A lower bound worked in full for the nitrite ion (NO₂⁻) with N–O1 at 2.1 Å, (4e, 4o)

The model geometry is C2v, with these bond lengths in Å: each N–O 1.25. Angle: O1–N–O2 117°. From there N–O1 is set to 2.1 Å, the pieces moving rigidly. H is the Coulomb Hamiltonian of 4 electrons in the 4 natural orbitals of a ¹A′ CASSCF/cc-pVDZ solution, with 10 inner orbitals (9 a′, 1 a″) kept full.

Orbitals (Cs labels; main atomic weights):
1 (a′): σ(N–O1); O1 2p 65%, N 2p 25%
2 (a″): π(N–O1); O1 2p 58%, N 2p 30%
3 (a″): π*(N–O); N 2p 42%, O1 2p 41%
4 (a′): σ*(N–O1); N 2p 52%, O1 2p 30%

With E_pq = Σ_σ a†_pσ a_qσ, and leaving out the constant energy of the nuclei and inner orbitals, H = Σ h_pq E_pq + ½ Σ (pq|rs)(E_pq E_rs − δ_qr E_ps). The integrals below, rounded to whole millihartrees (mEh), define this finite model, whose lower bounds say nothing about the continuum. Those not related to them by permutation symmetry are zero.
h₁₁ = −1512, h₂₂ = −1388, h₃₃ = −1272, h₄₄ = −1229, h₁₄ = 308, h₂₃ = 331
(11|11) = 520, (22|22) = 465, (33|33) = 462, (44|44) = 511, (11|22) = 452, (11|33) = 433, (11|44) = 482, (22|33) = 453, (22|44) = 437, (33|44) = 448
(12|12) = 20, (13|13) = 16, (14|14) = 206, (23|23) = 227, (24|24) = 16, (34|34) = 18
(11|14) = −126, (11|23) = −107, (12|13) = −9, (12|24) = −7, (12|34) = 16, (13|24) = 14, (13|34) = −4, (14|22) = −83, (14|23) = 185, (14|33) = −34, (14|44) = −29, (22|23) = −92, (23|33) = −31, (23|44) = −14, (24|34) = −1

Enclose its lowest singlet energy E by a trial state and a certificate short enough to check.

Energy bounds are rounded outwards (lower ones down, upper ones up), and floors on eigenvalues and the certificate's constant are rounded down. Gaps come from the printed energies.

The determinant Φ with occupations |2200⟩ has E₀ = 2h₁₁ + 2h₂₂ + (11|11) + (22|22) + 4(11|22) − 2(12|12) = −3047. These orthogonal functions have its spin:
E₃₂²Φ/2, with coupling to Φ (23|23) = 227, lies −2h₂₂ + 2h₃₃ − (22|22) + (33|33) − 4(11|22) + 4(11|33) + 2(12|12) − 2(13|13) = 161 above it
E₄₁²Φ/2, with coupling to Φ (14|14) = 206, lies −2h₁₁ + 2h₄₄ − (11|11) + (44|44) − 4(11|22) + 4(22|44) + 2(12|12) − 2(24|24) = 505 above it
E₃₁²E₄₂²Φ/4, with coupling to Φ 0
E₃₂E₄₁Φ, with squared norm 4 and coupling to Φ −2(13|24) + 4(14|23) = 712
On Φ and these, H − E₀ has the lower triangle [0; 227, 161; 206, 0, 505; 0, 206, 227, 774; 712, 708, 708, 712, 2996]. The coefficients 1, −0.57, −0.28, 0.23, −0.07 give E ≤ −3047 − 348.2193/1.4758 ≤ −3282.95. Full CI, which is numerically exact, gives E ≤ −3296.476, so the correlation energy E₀ − E is 249.476 mEh.

On 4 electrons, H is a sum over pairs of K = (h + h′)/3 + v, where h and h′ act on the pair's two electrons and v is their repulsion. A singlet has on average 3 singlet and 3 triplet pairs. Each costs at least K's lowest eigenvalue for its spin (the D condition). The normalized pair 11 has 2×(−1512)/3 + 520 = −488.0, and 12 has (−1512 − 1388)/3 + 452 ± 20. Here are K's blocks, as rounded lower triangles, each with a floor on its eigenvalues that was proved by exact elimination.
Singlet 11, 14, 22, 23, 33, 44: [−488.0; −33.0, −225.7; 20.0, −9.9, −460.3; −12.7, 30.0, 25.9, −206.7; 16.0, −5.7, 227.0, 112.2, −386.0; 206.0, 104.2, 16.0, −1.4, 18.0, −308.3] ≥ −660.0
Singlet 12, 13, 24, 34: [−494.7; −5.7, −479.0; 12.7, 201.0, −419.3; 199.0, 64.7, 95.3, −367.7] ≥ −654.0
Triplet 12, 13, 24, 34: [−534.7; 12.3, −511.0; −26.7, −169.0, −451.3; −171.0, −72.7, 97.3, −403.7] ≥ −659.6
Triplet 14, 23: [−637.7; 2.0, −660.7] ≥ −660.9
So E ≥ −3×660.0 − 3×660.9 = −3962.7, a gap of 267% of the correlation energy.

Holes give the Q condition. The full shell has the Fock elements F₁₁ = −1512 + 520 + 2×452 − 20 + 2×433 − 16 + 2×482 − 206 = 1500, F₂₂ = −1388 + 465 + 2×452 − 20 + 2×453 − 227 + 2×437 − 16 = 1498, F₃₃ = −1272 + 462 + 2×433 − 16 + 2×453 − 227 + 2×448 − 18 = 1597, F₄₄ = −1229 + 511 + 2×482 − 206 + 2×437 − 16 + 2×448 − 18 = 1776, F₁₄ = −70 and F₂₃ = −24, and the energy tr(h + F) = 970. Its 4 holes have −F for h and the same repulsion, and form 3 singlet and 3 triplet pairs.
Singlet 11, 14, 22, 23, 33, 44: [−480.0; −145.2, −404.0; 20.0, −9.9, −533.7; −12.7, 30.0, −118.8, −351.7; 16.0, −5.7, 227.0, −32.5, −602.7; 206.0, −8.0, 16.0, −1.4, 18.0, −673.0] ≥ −817.9
Singlet 12, 13, 24, 34: [−527.3; −108.0, −583.3; −66.7, 201.0, −638.3; 199.0, −14.7, −7.0, −658.3] ≥ −822.8
Triplet 12, 13, 24, 34: [−567.3; −90.0, −615.3; 52.7, −169.0, −670.3; −171.0, 6.7, −5.0, −694.3] ≥ −829.0
Triplet 14, 23: [−816.0; 2.0, −805.7] ≥ −816.4
So E ≥ 970 − 3×822.8 − 3×829.0 = −3985.4, a gap of 276%.

Subtracting squares first does better. Let γ_pq = ⟨E_pq⟩ and Γ_pq,rs = Σ_στ ⟨a†_pσ a†_qτ a_sτ a_rσ⟩ = Γ_qp,sr = Γ_rs,pq in a real state, so that ⟨H⟩ = Σ h_pq γ_pq + ½ Σ (pr|qs) Γ_pq,rs. ‖B‖² is ⟨B†B⟩ summed over any spin components, P†_pq = a†_p↑a†_q↓ + a†_q↑a†_p↓ (one term if p = q), and σ_pq = a†_p σ a_q with Pauli's matrices.
s₁ = ‖E₁₄ + 0.87E₂₃ + 0.79E₃₂ + 0.75E₄₁‖² = 0.5625γ₁₁ + 0.6241γ₂₂ + 0.7569γ₃₃ + γ₄₄ + 1.5625Γ₁₄,₄₁ + 1.381Γ₂₃,₃₂ + 1.5Γ₁₁,₄₄ + 2.885Γ₁₂,₄₃ + 2.925Γ₁₃,₄₂ + 1.3746Γ₂₂,₃₃
s₂ = ‖E₁₄ + 0.66E₄₁ + 0.59E₃₃ + 0.58E₃₂‖² = 0.4356γ₁₁ + 0.3364γ₂₂ + 0.3481γ₃₃ + γ₄₄ + 0.6844γ₂₃ + 1.4356Γ₁₄,₄₁ + 0.3364Γ₂₃,₃₂ + 0.3481Γ₃₃,₃₃ + 1.32Γ₁₁,₄₄ + 1.16Γ₁₂,₄₃ + 0.7656Γ₁₃,₄₂ + 1.9588Γ₁₃,₄₃ + 0.6844Γ₂₃,₃₃
s₃ = ‖E₂₃ + 0.99E₃₂ + 0.87E₁₄ + 0.8E₄₄‖² = 0.9801γ₂₂ + γ₃₃ + 1.3969γ₄₄ + 0.7569Γ₁₄,₄₁ + 1.9801Γ₂₃,₃₂ + 0.64Γ₄₄,₄₄ + 1.7226Γ₁₂,₄₃ + 1.74Γ₁₃,₄₂ + 1.392Γ₁₄,₄₄ + 1.98Γ₂₂,₃₃ + 3.184Γ₂₄,₃₄
s₄ = ‖P†₁₁ − 0.39P†₁₄ + 0.24P†₄₄ + 0.06P†₃₃‖² = 1.3654 − 1.1521γ₁₁ − 0.0036γ₃₃ − 0.2097γ₄₄ + 0.9672γ₁₄ + 0.5Γ₁₁,₁₁ + 0.1521Γ₁₄,₁₄ + 0.1521Γ₁₄,₄₁ + 0.0018Γ₃₃,₃₃ + 0.0288Γ₄₄,₄₄ − 0.78Γ₁₁,₁₄ + 0.06Γ₁₁,₃₃ + 0.24Γ₁₁,₄₄ − 0.0468Γ₁₄,₃₃ − 0.1872Γ₁₄,₄₄ + 0.0144Γ₃₃,₄₄
s₅ = ‖σ₃₃ − 0.69σ₂₃ + 0.4σ₁₄ + 0.12σ₁₁‖² = 0.0432γ₁₁ + 4.4283γ₃₃ + 0.48γ₄₄ + 0.288γ₁₄ − 0.0432Γ₁₁,₁₁ − 0.24Γ₁₃,₁₃ − 0.48Γ₁₃,₃₁ − 0.32Γ₁₄,₁₄ − 0.16Γ₁₄,₄₁ − 0.9522Γ₂₃,₂₃ − 0.4761Γ₂₃,₃₂ − 3Γ₃₃,₃₃ − 0.288Γ₁₁,₁₄ + 0.1656Γ₁₂,₁₃ + 0.3312Γ₁₂,₃₁ + 1.104Γ₁₃,₂₄ − 1.6Γ₁₃,₃₄ + 0.552Γ₁₃,₄₂ − 0.8Γ₁₃,₄₃ + 4.14Γ₂₃,₃₃
s₆ = ‖P†₁₂ − 0.63P†₁₃ − 0.52P†₂₄ + 0.29P†₃₄‖² = 3.5028 − 1.3969γ₁₁ − 1.2704γ₂₂ − 0.481γ₃₃ − 0.3545γ₄₄ + 1.4054γ₁₄ + 1.5616γ₂₃ + Γ₁₂,₁₂ + Γ₁₂,₂₁ + 0.3969Γ₁₃,₁₃ + 0.3969Γ₁₃,₃₁ + 0.2704Γ₂₄,₂₄ + 0.2704Γ₂₄,₄₂ + 0.0841Γ₃₄,₃₄ + 0.0841Γ₃₄,₄₃ − 1.26Γ₁₂,₁₃ − 1.04Γ₁₂,₂₄ − 1.26Γ₁₂,₃₁ + 0.58Γ₁₂,₃₄ − 1.04Γ₁₂,₄₂ + 0.58Γ₁₂,₄₃ + 0.6552Γ₁₃,₂₄ − 0.3654Γ₁₃,₃₄ + 0.6552Γ₁₃,₄₂ − 0.3654Γ₁₃,₄₃ − 0.3016Γ₂₄,₃₄ − 0.3016Γ₂₄,₄₃
s₇ = ‖σ₁₁ + 0.81σ₁₄ − 0.39σ₃₃ + 0.08σ₂₃‖² = 3γ₁₁ + 0.4755γ₃₃ + 1.9683γ₄₄ + 4.86γ₁₄ − 3Γ₁₁,₁₁ + 0.78Γ₁₃,₁₃ + 1.56Γ₁₃,₃₁ − 1.3122Γ₁₄,₁₄ − 0.6561Γ₁₄,₄₁ − 0.0128Γ₂₃,₂₃ − 0.0064Γ₂₃,₃₂ − 0.4563Γ₃₃,₃₃ − 4.86Γ₁₁,₁₄ − 0.16Γ₁₂,₁₃ − 0.32Γ₁₂,₃₁ − 0.2592Γ₁₃,₂₄ + 1.2636Γ₁₃,₃₄ − 0.1296Γ₁₃,₄₂ + 0.6318Γ₁₃,₄₃ + 0.1872Γ₂₃,₃₃
s₈ = ‖P†₁₁ − 0.98P†₁₄ + 0.87P†₂₂ − 0.86P†₂₃‖² = 5.1569 − 1.9604γ₁₁ − 1.4965γ₂₂ − 0.7396γ₃₃ − 0.9604γ₄₄ + 1.96γ₁₄ + 1.4964γ₂₃ + 0.5Γ₁₁,₁₁ + 0.9604Γ₁₄,₁₄ + 0.9604Γ₁₄,₄₁ + 0.37845Γ₂₂,₂₂ + 0.7396Γ₂₃,₂₃ + 0.7396Γ₂₃,₃₂ − 1.96Γ₁₁,₁₄ + 0.87Γ₁₁,₂₂ − 1.72Γ₁₁,₂₃ − 1.7052Γ₁₄,₂₂ + 1.6856Γ₁₄,₂₃ + 1.6856Γ₁₄,₃₂ − 1.4964Γ₂₂,₂₃
s₉ = ‖E₂₄ + 0.85E₁₃ − 0.51E₃₄ − 0.33E₄₃‖² = 0.8314γ₃₃ + 1.2601γ₄₄ + 0.7225Γ₁₃,₃₁ + Γ₂₄,₄₂ + 0.369Γ₃₄,₄₃ − 0.561Γ₁₃,₃₄ + 1.7Γ₁₄,₃₂ − 0.867Γ₁₄,₃₃ − 0.66Γ₂₃,₄₄ − 1.02Γ₂₄,₄₃ + 0.3366Γ₃₃,₄₄
s₁₀ = ‖E₁₃ − 0.66E₂₄ + 0.64E₃₄ − 0.4E₄₃‖² = 1.16γ₃₃ + 0.8452γ₄₄ + Γ₁₃,₃₁ + 0.4356Γ₂₄,₄₂ + 0.5696Γ₃₄,₄₃ − 0.8Γ₁₃,₃₄ − 1.32Γ₁₄,₃₂ + 1.28Γ₁₄,₃₃ + 0.528Γ₂₃,₄₄ − 0.8448Γ₂₄,₄₃ − 0.512Γ₃₃,₄₄

In ⟨H⟩ − 80.9s₁ − 34s₂ − 41.6s₃ − 98.3s₄ − 8.2s₅ − 22s₆ − 2s₇ − 15s₈ − 10s₉ − s₁₀, these coefficients change:
constant: −1.3654×98.3 − 3.5028×22 − 5.1569×15 ≥ −288.64
γ₁₁: −1512 − 0.5625×80.9 − 0.4356×34 + 1.1521×98.3 − 0.0432×8.2 + 1.3969×22 − 3×2 + 1.9604×15 ≈ −1405.28
γ₂₂: −1388 − 0.6241×80.9 − 0.3364×34 − 0.9801×41.6 + 1.2704×22 + 1.4965×15 ≈ −1440.3
γ₃₃: −1272 − 0.7569×80.9 − 0.3481×34 − 41.6 + 0.0036×98.3 − 4.4283×8.2 + 0.481×22 − 0.4755×2 + 0.7396×15 − 0.8314×10 − 1.16×1 ≈ −1411.38
γ₄₄: −1229 − 80.9 − 34 − 1.3969×41.6 + 0.2097×98.3 − 0.48×8.2 + 0.3545×22 − 1.9683×2 + 0.9604×15 − 1.2601×10 − 0.8452×1 ≈ −1380.51
γ₁₄: 616 − 0.9672×98.3 − 0.288×8.2 − 1.4054×22 − 4.86×2 − 1.96×15 ≈ 448.52
γ₂₃: 662 − 0.6844×34 − 1.5616×22 − 1.4964×15 ≈ 581.93
Γ₁₁,₁₁: 260 − 0.5×98.3 + 0.0432×8.2 + 3×2 − 0.5×15 ≈ 209.7
Γ₁₂,₁₂: 452 − 22 = 430
Γ₁₂,₂₁: 20 − 22 = −2
Γ₁₃,₁₃: 433 + 0.24×8.2 − 0.3969×22 − 0.78×2 ≈ 424.68
Γ₁₃,₃₁: 16 + 0.48×8.2 − 0.3969×22 − 1.56×2 − 0.7225×10 − 1 ≈ −0.14
Γ₁₄,₁₄: 482 − 0.1521×98.3 + 0.32×8.2 + 1.3122×2 − 0.9604×15 ≈ 457.89
Γ₁₄,₄₁: 206 − 1.5625×80.9 − 1.4356×34 − 0.7569×41.6 − 0.1521×98.3 + 0.16×8.2 + 0.6561×2 − 0.9604×15 ≈ −27.44
Γ₂₂,₂₂: 232.5 − 0.37845×15 ≈ 226.82
Γ₂₃,₂₃: 453 + 0.9522×8.2 + 0.0128×2 − 0.7396×15 ≈ 449.74
Γ₂₃,₃₂: 227 − 1.381×80.9 − 0.3364×34 − 1.9801×41.6 + 0.4761×8.2 + 0.0064×2 − 0.7396×15 ≈ 14.29
Γ₂₄,₂₄: 437 − 0.2704×22 ≈ 431.05
Γ₂₄,₄₂: 16 − 0.2704×22 − 10 − 0.4356×1 ≈ −0.38
Γ₃₃,₃₃: 231 − 0.3481×34 − 0.0018×98.3 + 3×8.2 + 0.4563×2 ≈ 244.5
Γ₃₄,₃₄: 448 − 0.0841×22 ≈ 446.15
Γ₃₄,₄₃: 18 − 0.0841×22 − 0.369×10 − 0.5696×1 ≈ 11.89
Γ₄₄,₄₄: 255.5 − 0.64×41.6 − 0.0288×98.3 ≈ 226.04
Γ₁₁,₁₄: −252 + 0.78×98.3 + 0.288×8.2 + 4.86×2 + 1.96×15 ≈ −133.84
Γ₁₁,₂₂: 20 − 0.87×15 = 6.95
Γ₁₁,₂₃: −18 + 1.72×15 = 7.8
Γ₁₁,₃₃: 16 − 0.06×98.3 ≈ 10.1
Γ₁₁,₄₄: 206 − 1.5×80.9 − 1.32×34 − 0.24×98.3 ≈ 16.18
Γ₁₂,₁₃: −214 − 0.1656×8.2 + 1.26×22 + 0.16×2 ≈ −187.32
Γ₁₂,₂₄: −14 + 1.04×22 = 8.88
Γ₁₂,₃₁: −18 − 0.3312×8.2 + 1.26×22 + 0.32×2 ≈ 7.64
Γ₁₂,₃₄: 28 − 0.58×22 = 15.24
Γ₁₂,₄₂: −166 + 1.04×22 = −143.12
Γ₁₂,₄₃: 370 − 2.885×80.9 − 1.16×34 − 1.7226×41.6 − 0.58×22 ≈ 12.74
Γ₁₃,₂₄: 32 − 1.104×8.2 − 0.6552×22 + 0.2592×2 ≈ 9.05
Γ₁₃,₃₄: −8 + 1.6×8.2 + 0.3654×22 − 1.2636×2 + 0.561×10 + 0.8×1 ≈ 17.04
Γ₁₃,₄₂: 370 − 2.925×80.9 − 0.7656×34 − 1.74×41.6 − 0.552×8.2 − 0.6552×22 + 0.1296×2 ≈ 16.27
Γ₁₃,₄₃: −68 − 1.9588×34 + 0.8×8.2 + 0.3654×22 − 0.6318×2 ≈ −121.26
Γ₁₄,₂₂: −14 + 1.7052×15 ≈ 11.58
Γ₁₄,₂₃: 32 − 1.6856×15 ≈ 6.72
Γ₁₄,₃₂: 28 − 1.6856×15 − 1.7×10 + 1.32×1 ≈ −12.96
Γ₁₄,₃₃: −8 + 0.0468×98.3 + 0.867×10 − 1.28×1 ≈ 3.99
Γ₁₄,₄₄: −58 − 1.392×41.6 + 0.1872×98.3 ≈ −97.51
Γ₂₂,₂₃: −184 + 1.4964×15 ≈ −161.55
Γ₂₂,₃₃: 227 − 1.3746×80.9 − 1.98×41.6 ≈ 33.43
Γ₂₃,₃₃: −62 − 0.6844×34 − 4.14×8.2 − 0.1872×2 ≈ −119.59
Γ₂₃,₄₄: −2 + 0.66×10 − 0.528×1 ≈ 4.07
Γ₂₄,₃₄: −28 − 3.184×41.6 + 0.3016×22 ≈ −153.82
Γ₂₄,₄₃: −2 + 0.3016×22 + 1.02×10 + 0.8448×1 = 15.68
Γ₃₃,₄₄: 18 − 0.0144×98.3 − 0.3366×10 + 0.512×1 ≈ 13.73
Sharing each, unrounded, among its equal moments gives new integrals, and a new K.
Singlet 11, 14, 22, 23, 33, 44: [−517.45; 11.08, −498.14; 6.95, 8.19, −506.56; 5.52, −3.12, 22.93, −486.53; 10.10, 2.82, 33.43, 52.60, −451.92; 16.18, 36.77, 16.00, 2.88, 13.73, −468.25] ≥ −525.32
Singlet 12, 13, 24, 34: [−520.53; 7.15, −514.35; 7.63, 12.66, −509.60; 13.99, 22.64, 27.92, −472.59] ≥ −525.41
Triplet 12, 13, 24, 34: [−516.53; −0.49, −514.07; 1.25, −3.61, −508.84; 1.25, −5.60, 12.24, −496.37] ≥ −516.93
Triplet 14, 23: [−443.27; 9.84, −515.11] ≥ −516.44
So E ≥ −288.64 − 3×525.41 − 3×516.93 = −3415.66, a gap of 48%, and with the short trial state −3415.66 ≤ E ≤ −3282.95.

What each square buys, with the weights optimized afresh each time:
square | E ≥ with those up to it | E ≥ with all but it
s₁ | −3557 | −3766
s₂ | −3551 | −3485.1
s₃ | −3524 | −3514
s₄ | −3499 | −3484.3
s₅ | −3480.8 | −3474.7
s₆ | −3453.5 | −3440.7
s₇ | −3439.1 | −3423.8
s₈ | −3430.2 | −3430.8
s₉ | −3411.0 | −3430.2
s₁₀ | −3409.5 | −3411.0

A semidefinite program over all squares of aa, a†a† and a†a (DQG) certifies −3317.2 (a gap of 8.3%, in 0.01 s). Adding T1 and T2′, the sums of two squares of cubic operators whose three-electron terms cancel, gives −3306.54 (a gap of 4.0%, in 0.04 s).